Conserved strings in a cluster–Ising model on a star with three arms

Each site has a spin ½ with Pauli matrices X, Y, Z, and a string is a product of these. Find the lowest eigenvalue E₀, and the next, of
  (a) H = −X₁Z₂Z₃Z₄ − 4Z₁X₂ − 4Z₁X₃ − Z₁X₄ − 2X₁X₂ − X₁X₃ − X₁X₄
  (b) H = −3X₁Z₂Z₃Z₄ − 4Z₁X₂ − 4Z₁X₃ − 4Z₁X₄ + X₁X₂ + X₁X₃ + X₁X₄
  (c) H = −2X₁Z₂Z₃Z₄ − 4Z₁X₂ − 4Z₁X₃ − 4Z₁X₄ + X₁X₂ + X₁X₃ + X₁X₄

Lower bounds are rounded down. Percentages come from the rounded numbers as printed.

(a) A sum Σ aP of mutually anticommuting strings squares to Σ a², so it is at least −√(Σ a²). Splitting the terms into such groups,
  −2X₁X₂ − 4Z₁X₂ ≥ −√(4 + 16) = −2√5
  −X₁X₃ − 4Z₁X₃ ≥ −√(1 + 16) = −√17
  −X₁X₄ − Z₁X₄ ≥ −√(1 + 1) = −√2
  −X₁Z₂Z₃Z₄ ≥ −1
and E₀ ≥ −1 − √2 − 2√5 − √17 ≥ −11.0095.

The independent strings q₁ = X₂X₃, q₂ = X₂X₄ and q₃ = Y₁Y₂Z₃Z₄ commute with each other and with every term, so each can be set to ±1. Since X₁Z₂Z₃Z₄ = q₃·Z₁X₂, Z₁X₃ = q₁·Z₁X₂, Z₁X₄ = q₂·Z₁X₂, X₁X₃ = q₁·X₁X₂, X₁X₄ = q₂·X₁X₂,
  H = (−q₃ − 4 − 4q₁ − q₂)Z₁X₂ + (−2 − q₁ − q₂)X₁X₂.
Here Z₁X₂ and X₁X₂ anticommute. In a sector their sum is traceless, and gives a square root with either sign.

Each row is a sector. Its lowest level is the constant, if any, minus the length of each vector of coefficients.
q₁ q₂ q₃ | coefficients of Z₁X₂, X₁X₂ | lowest level
+ + + | (−10, −4) | −2√29 ≈ −10.770
+ + − | (−8, −4) | −4√5 ≈ −8.944
+ − + | (−8, −2) | −2√17 ≈ −8.246
+ − − | (−6, −2) | −2√10 ≈ −6.325
− + + | (−2, −2) | −2√2 ≈ −2.828
− + − | (0, −2) | −2
− − + | (0, 0) | 0
− − − | (2, 0) | −2

Each choice of the q's and of the roots' signs holds one state. So E₀ = −2√29 ≈ −10.7703, with one state. The next level is −4√5, and the gap is −4√5 + 2√29 ≈ 1.8261. The first bound was 2.2% too low.

(b) Grouping the terms,
  X₁X₂ − 4Z₁X₂ ≥ −√(1 + 16) = −√17
  X₁X₃ − 4Z₁X₃ ≥ −√(1 + 16) = −√17
  X₁X₄ − 4Z₁X₄ ≥ −√(1 + 16) = −√17
  −3X₁Z₂Z₃Z₄ ≥ −3
and E₀ ≥ −3 − 3√17 ≥ −15.3694.

As before,
  H = (−3q₃ − 4 − 4q₁ − 4q₂)Z₁X₂ + (1 + q₁ + q₂)X₁X₂.

q₁ q₂ q₃ | coefficients of Z₁X₂, X₁X₂ | lowest level
+ + + | (−15, 3) | −3√26 ≈ −15.297
+ + − | (−9, 3) | −3√10 ≈ −9.487
+ − + | (−7, 1) | −5√2 ≈ −7.071
+ − − | (−1, 1) | −√2 ≈ −1.414
− + + | (−7, 1) | −5√2 ≈ −7.071
− + − | (−1, 1) | −√2 ≈ −1.414
− − + | (1, −1) | −√2 ≈ −1.414
− − − | (7, −1) | −5√2 ≈ −7.071

Each choice of the q's and of the roots' signs holds one state. So E₀ = −3√26 ≈ −15.2971, with one state. The next level is −3√10, and the gap is −3√10 + 3√26 ≈ 5.8102. The first bound was 0.47% too low.

(c) Grouping the terms,
  X₁X₂ − 4Z₁X₂ ≥ −√(1 + 16) = −√17
  X₁X₃ − 4Z₁X₃ ≥ −√(1 + 16) = −√17
  X₁X₄ − 4Z₁X₄ ≥ −√(1 + 16) = −√17
  −2X₁Z₂Z₃Z₄ ≥ −2
and E₀ ≥ −2 − 3√17 ≥ −14.3694.

As before,
  H = (−2q₃ − 4 − 4q₁ − 4q₂)Z₁X₂ + (1 + q₁ + q₂)X₁X₂.

q₁ q₂ q₃ | coefficients of Z₁X₂, X₁X₂ | lowest level
+ + + | (−14, 3) | −√205 ≈ −14.318
+ + − | (−10, 3) | −√109 ≈ −10.440
+ − + | (−6, 1) | −√37 ≈ −6.083
+ − − | (−2, 1) | −√5 ≈ −2.236
− + + | (−6, 1) | −√37 ≈ −6.083
− + − | (−2, 1) | −√5 ≈ −2.236
− − + | (2, −1) | −√5 ≈ −2.236
− − − | (6, −1) | −√37 ≈ −6.083

Each choice of the q's and of the roots' signs holds one state. So E₀ = −√205 ≈ −14.3178, with one state. The next level is −√109, and the gap is −√109 + √205 ≈ 3.8775. The first bound was 0.36% too low.